¹²⁹Sn in the d5/2–g7/2–s1/2–d3/2–h11/2 shell model with a surface delta force, spin 1/2

¹²⁹Sn is modelled as 29 neutrons outside an inert ¹⁰⁰Sn core, in the finite basis of the orbits 1d5/2, 0g7/2, 2s1/2, 1d3/2 and 0h11/2 at ε = 0, 0.2, 2.4, 2.6 and 3 MeV. They interact only through the surface delta force −4πA δ(Ω₁₂), with all radial integrals set to 1 and A = 0.25 MeV. Bound E, the lowest of the 20 levels with spin I = 1/2 and either parity.

Bounds are rounded outwards (lower ones down, upper ones up). Gaps come from the printed numbers.

Some diagonal elements of the interaction V, in MeV:
s1/2–s1/2, J = 0: −0.25
s1/2–d3/2, J = 1, 2: 0, −0.20
s1/2–h11/2, J = 5, 6: −0.27, 0
d3/2–d3/2, J = 0, 2: −0.50, −0.10
d3/2–h11/2, J = 4…7: 0, −0.10, 0, −0.32
h11/2–h11/2, J = 0, 2, 4, 6, 8, 10: −1.50, −0.37, −0.20, −0.12, −0.08, −0.05
Between J = 0 pairs in d5/2, g7/2, s1/2, d3/2, h11/2, V ≈ [−0.75, −0.87, −0.43, −0.61, −1.06; −0.87, −1.00, −0.50, −0.71, −1.22; −0.43, −0.50, −0.25, −0.35, −0.61; −0.61, −0.71, −0.35, −0.50, −0.87; −1.06, −1.22, −0.61, −0.87, −1.50].

Average over all determinants of (d5/2)⁶ (g7/2)⁸ (s1/2)² (d3/2)⁴ (h11/2)⁹. Pair counts times means of the unrounded V are 15·(−0.1500) for d5/2–d5/2, 48·(−0.1250) for d5/2–g7/2, 12·(−0.1250) for d5/2–s1/2, 24·(−0.1250) for d5/2–d3/2, 54·(−0.1250) for d5/2–h11/2, 28·(−0.1429) for g7/2–g7/2, 16·(−0.1250) for g7/2–s1/2, 32·(−0.1250) for g7/2–d3/2, 72·(−0.1250) for g7/2–h11/2, 1·(−0.2500) for s1/2–s1/2, 8·(−0.1250) for s1/2–d3/2, 18·(−0.1250) for s1/2–h11/2, 6·(−0.1667) for d3/2–d3/2, 36·(−0.1250) for d3/2–h11/2 and 36·(−0.1364) for h11/2–h11/2. With Σε = 43.8, this centroid, taken without regard to spin, is −8.61.

H is the sum over 406 pairs of V + (ε₁ + ε₂)/28, whose lowest eigenvalues are at least −3.885 (J = 0⁺), −1.928 (J = 2⁺), −1.094 (J = 4⁺), −0.592 (J = 3⁻) and −0.569 (J = 5⁻). So E ≥ 406·(−3.885) ≥ −1577.31. By Sasaki's bound one pair state holds at most (29 − 1)/2 = 14 pairs, so filling the multiplets gives E ≥ 14·(−3.885) + 70·(−1.928) + 126·(−1.094) + 98·(−0.592) + 98·(−0.569) ≥ −440.98.

Minimizing ⟨H⟩ over two-body density matrices that obey necessary conditions gives a lower bound. Coupled to good angular momentum, the matrix has 160 entries, with ⟨I²⟩ = 3/4. D, Q and G require ⟨O†O⟩ ≥ 0 for O = aa, a†a† and a†a, and T1 and T2 require ⟨O†O + OO†⟩ ≥ 0 for a†a†a† and a†a†a, in blocks labelled by the rank and parity of O. Where a row's optimum clearly violates a block not yet imposed, one is named.
conditions | blocks, largest size | E ≥ | gap | violated eigenvalue | time
D | 17, 9 | −960.05 | 58271% | G(1⁺): −33 | 80 ms
DQ | 34, 9 | −15.26 | 308% | G(1⁺): −0.13 | 0.1 s
DG | 37, 14 | −12.40 | 133% | Q(0⁺): −0.24 | 0.4 s
DQG | 54, 14 | −12.09 | 113% | T2(7/2⁻): −0.0024 | 0.6 s
+T1 | 81, 37 | −12.09 | 113% | T2(7/2⁻): −0.0024 | 3 s
+T2 | 112, 118 | −12.07 | 112% | – | 26 s
From above, diagonalization in the better parity sector (245 states, 0.3 s) gives −10.24. So −12.07 ≤ E ≤ −10.24 MeV, with the lower bound from the +T2 row, whose own certificate isn't printed. Gaps to that upper bound are shares of 1.63 MeV, the trial state's gain below the centroid.

In the trial state, the DQG certificate's squares make up its gap of 1.85 MeV (G 99%, Q 1%). Of its 20 G blocks, these matter most. Listed, from unrounded values, are the lowest eigenvalue at the DQ optimum, the MeV lost if the block is dropped, its squares' value in the trial state, and the main transitions in its leading square.
block | eigenvalue | loss | value | transitions
(1⁺) | −0.13 | 0.086 | 0.27 | 30% g7/2→d5/2, 27% d5/2→g7/2, 17% g7/2→g7/2
(3⁺) | −0.13 | 0.045 | 0.28 | 26% g7/2→g7/2, 17% d3/2→g7/2, 17% s1/2→g7/2
(6⁻) | −0.08 | 0.011 | 0.73 | 23% h11/2→g7/2, 23% h11/2→d5/2, 21% h11/2→s1/2
(4⁻) | −0.08 | 0.010 | 0.002 | 33% h11/2→g7/2, 33% h11/2→d3/2, 19% d3/2→h11/2
(2⁻) | −0.04 | 0.0077 | 0.001 | 91% h11/2→g7/2, 9% g7/2→h11/2
(5⁺) | −0.07 | 0.0057 | 0.002 | 64% h11/2→h11/2, 18% g7/2→g7/2, 9% d3/2→g7/2
(7⁺) | −0.04 | 0.0052 | 0.001 | 89% h11/2→h11/2, 11% g7/2→g7/2

The orbits' occupations (uncertified), and the number of pairs in the fullest J = 0 state:
optimum | d5/2 | g7/2 | s1/2 | d3/2 | h11/2 | pairs
DQ | 5.79 | 7.72 | 1.75 | 3.47 | 10.26 | 3.12
DQG | 5.90 | 7.85 | 1.83 | 3.58 | 9.84 | 2.13
+T1 | 5.90 | 7.85 | 1.83 | 3.58 | 9.84 | 2.13
+T2 | 5.90 | 7.85 | 1.83 | 3.57 | 9.84 | 2.13
diagonalization | 5.94 | 7.91 | 1.00 | 3.71 | 10.44 | 1.78

The lowest level of each of these spins, with the same H, has these two lower bounds and upper bound:
I | DQG | +T2 | E ≤
1/2 | −12.09 | −12.07 | −10.24
3/2 | −12.07 | −12.04 | −10.42
5/2 | −12.04 | −11.97 | −8.87
7/2 | −11.99 | −11.87 | −9.14
9/2 | −11.93 | −11.73 | −9.30
11/2 | −11.81 | −11.55 | −10.73
13/2 | −11.66 | −11.33 | −8.95
These figures can't order I = 1/2, 3/2, 5/2, 7/2, 9/2 or 13/2 against I = 11/2.